Second-order bounds on the dipole moment μ_z of bromomethane

Bromomethane, H₃CBr, has C–Br in that order along the threefold axis z, and one H in the yz plane. It has C–H = 1.10 Å, C–Br = 1.95 Å and ∠HCBr = 108°. Ĥ is the Coulomb Hamiltonian of 14 electrons (30 more are frozen) in 10 orbitals: 8a₁² 9a₁² 5e⁴ 10a₁² 6e⁴ of Hartree–Fock (RHF) in cc-pVDZ, and the lowest 3 of the 4 virtual combinations closest to the STO-3G space. Its rounded integrals define a finite-basis problem, not the continuum one. Energies are in Eh, with totals counted from E(RHF) = −2612.000 Eh. The Fock levels are 8a₁ −1.056 (55% on Br), 9a₁ −0.894 (41% on Br), 5e −0.606 (52% on C), 10a₁ −0.501 (60% on Br), 6e −0.398 (94% on Br), 11a₁ 0.284 (57% on C) and 7e 0.601 (53% on H). Percentages are uncertified weights of orbitals on sets of like atoms and, below, of vectors in excitations i → a of the RHF determinant (only the largest are listed).

ψ is the lowest of 2528 ¹A′ states (in Cs), and A is the dipole moment μ_z, Σqz over all charges q, about the centre of nuclear charge (in D). Operators are projected on these states. Enclose ⟨A⟩ in ψ with a width quadratic in the error of the trial states φ: the normalized Møller–Plesset wavefunctions through a given order. A sharp floor under the second level may be used. Bounds are rounded outwards. Widths are taken from the printed bounds; other table entries, intermediate steps and diagnostics use unrounded values.

As exceptions, shares of the width and ratios quoted in the text come from the printed numbers. The bound s on the sine of φ's angle to ψ is rounded up.

The one-electron matrix of A has the rounded eigenvalues −4.7, −2.03 (×2), 0.39, 5.47, 7.16 (×2), 9.15 (×2), 9.51, and the frozen electrons add −42.08. Filling the unrounded ones from either end with 7 pairs gives A₋ = −19.3 ≤ A ≤ A₊ = 53.9. The second ¹A′ level (92% 6e → 11a₁), rounded down, is β = 0.284. A verified Cholesky factorization of Ĥ − β plus a rank-one term proves that only ψ lies below it (this step needs the whole matrix, and is not timed below). Let E and a be the means in φ, r = (Ĥ − E)φ, σ = ‖r‖ and f = (A − a)φ. By Temple and Eckart, the sine of φ's angle to ψ is at most s = σ/√(σ² + (β − E)²).

For x ⊥ φ, subtracting [Ĥ, |x⟩⟨φ| − |φ⟩⟨x|] from A leaves ⟨A⟩ unchanged since ψ is an eigenstate (the hypervirial theorem). In φ, the mean becomes a′ = a − 2⟨r, x⟩ and the spread ρ = ‖f − Kx‖, where K is Ĥ − E projected off φ. Splitting ψ along and across φ then puts ⟨A⟩ between a′ ∓ 2sρ + s²(A∓ − a′ ∓ 2σ‖x‖), and solving Kx ≈ f removes the term linear in s.

Order 3 has E = −0.0509 and σ = 0.01363, so s = 0.01363/√(0.01363² + 0.3349²) ≈ 0.0407. It has a = −1.911, ‖f‖ = 5.852 and ⟨r, f⟩ = −0.00764. On f, K has mean 0.58203 and root mean square 0.59367, so the best multiple is x = (0.58203/0.59367²) f = 1.65 f, with ρ = 5.852×√(1 − (0.58203/0.59367)²) ≈ 1.15. With x minimizing ρ among m vectors f, Kf, …:
m | ms | ρ | ‖x‖ | a′ | 2sρ | lower | upper
0 | – | 5.85 | 0 | −1.911 | 0.476 | −2.5 | −1.3
1 | 11 | 1.15 | 9.66 | −1.885 | 0.0938 | −2.01 | −1.69
2 | 20 | 0.436 | 10.2 | −1.880 | 0.0354 | −1.95 | −1.75
4 | 31 | 0.155 | 10.3 | −1.878 | 0.0126 | −1.92 | −1.77
8 | 46 | 0.0247 | 10.3 | −1.877 | 0.00201 | −1.91 | −1.78
16 | 72 | 0.000193 | 10.3 | −1.877 | 1.57×10⁻⁵ | −1.91 | −1.78

At m = 8 the bounds are −1.877 − 0.00201 − 0.00165×(17.42 + 0.28) and −1.877 + 0.00201 + 0.00165×(55.78 + 0.28). The two terms in ρ are then 3.1% of the width, against 79% at m = 0. The last x is 85% 10a₁ → 11a₁, 6.0% 5e → 7e and 4.7% 6e → 7e, and its largest contributions to a′ − a are 0.017 (10a₁ → 11a₁), 0.0080 (10a₁² → 11a₁²) and 0.0025 (5e² 10a₁ → 11a₁ 7e²).

Diagonalization gives −1.87728, from which these errors are counted. Each row uses the first m within 15% of its best width, and the last column divides its width by 0.248, the distance from RHF's −2.125 to the uncertified true −1.877 (A₋ or A₊ marks a bound no better than that):
φ | dimension | σ | s | error of a | of the last a′ | width at m = 0 | m used | lower | upper | relative width
RHF | 1 | 0.290 | 0.715 | −0.25 | 0.0095 | 55 | 1 | −18 | 34 | 210
order 1 | 136 | 0.0859 | 0.252 | −0.22 | 0.0037 | 12 | 4 | −3.3 | 1.9 | 21
order 2 | 1528 | 0.0328 | 0.0977 | −0.080 | 5.2×10⁻⁵ | 3.1 | 4 | −2.09 | −1.30 | 3.2
order 3 | 2528 | 0.0136 | 0.0407 | −0.033 | −4.2×10⁻⁵ | 1.2 | 8 | −1.91 | −1.78 | 0.52
order 4 | 2528 | 0.00579 | 0.0173 | −0.013 | −1.7×10⁻⁵ | 0.43 | 8 | −1.884 | −1.859 | 0.10
order 6 | 2528 | 0.00108 | 0.00322 | −0.0021 | −8.8×10⁻⁷ | 0.076 | 16 | −1.87746 | −1.87669 | 0.0031

From order 1 to order 6, s falls 78-fold, the plain width 160-fold and the corrected one 6800-fold. The RHF value, −2.125031, is first excluded by order 2, and order 6 proves that correlation in this space raises ⟨A⟩ by 0.24757 to 0.24835 D. ⟨A⟩ is negative, as order 2 is the first to prove. Of the uncertified shift, 0.248, changes of occupation (chiefly 8a₁ −0.004, 5e −0.029, 10a₁ −0.029, 11a₁ +0.035 and 7e +0.033) supply 0.098. The other 0.150 is off-diagonal, A_pq times the density matrix, with its largest terms from 10a₁–11a₁ (2×4.09×0.0230 ≈ 0.19) and 5e–6e (4×2.43×(−0.00359) ≈ −0.035).

Changing C–Br from 1.95 Å, with new orbitals, order 6 gives:
C–Br | RHF | range | s | m | ρ | a′ | lower | upper
1.70 Å | −1.65 | [−18.8, 47.6] | 0.0017 | 16 | 6.1×10⁻⁵ | −1.55973 | −1.55978 | −1.55958
2.30 Å | −3.23 | [−20.4, 62.5] | 0.0090 | 16 | 0.00067 | −2.4793 | −2.4808 | −2.4740
2.60 Å | −4.44 | [−21.6, 69.8] | 0.023 | 8 | 0.063 | −2.883 | −2.896 | −2.844
3.10 Å | −6.63 | [−24, 82] | 0.093 | 8 | 0.13 | −2.91 | −3.13 | −2.15

So ⟨A⟩ falls at each step up to 2.60 Å.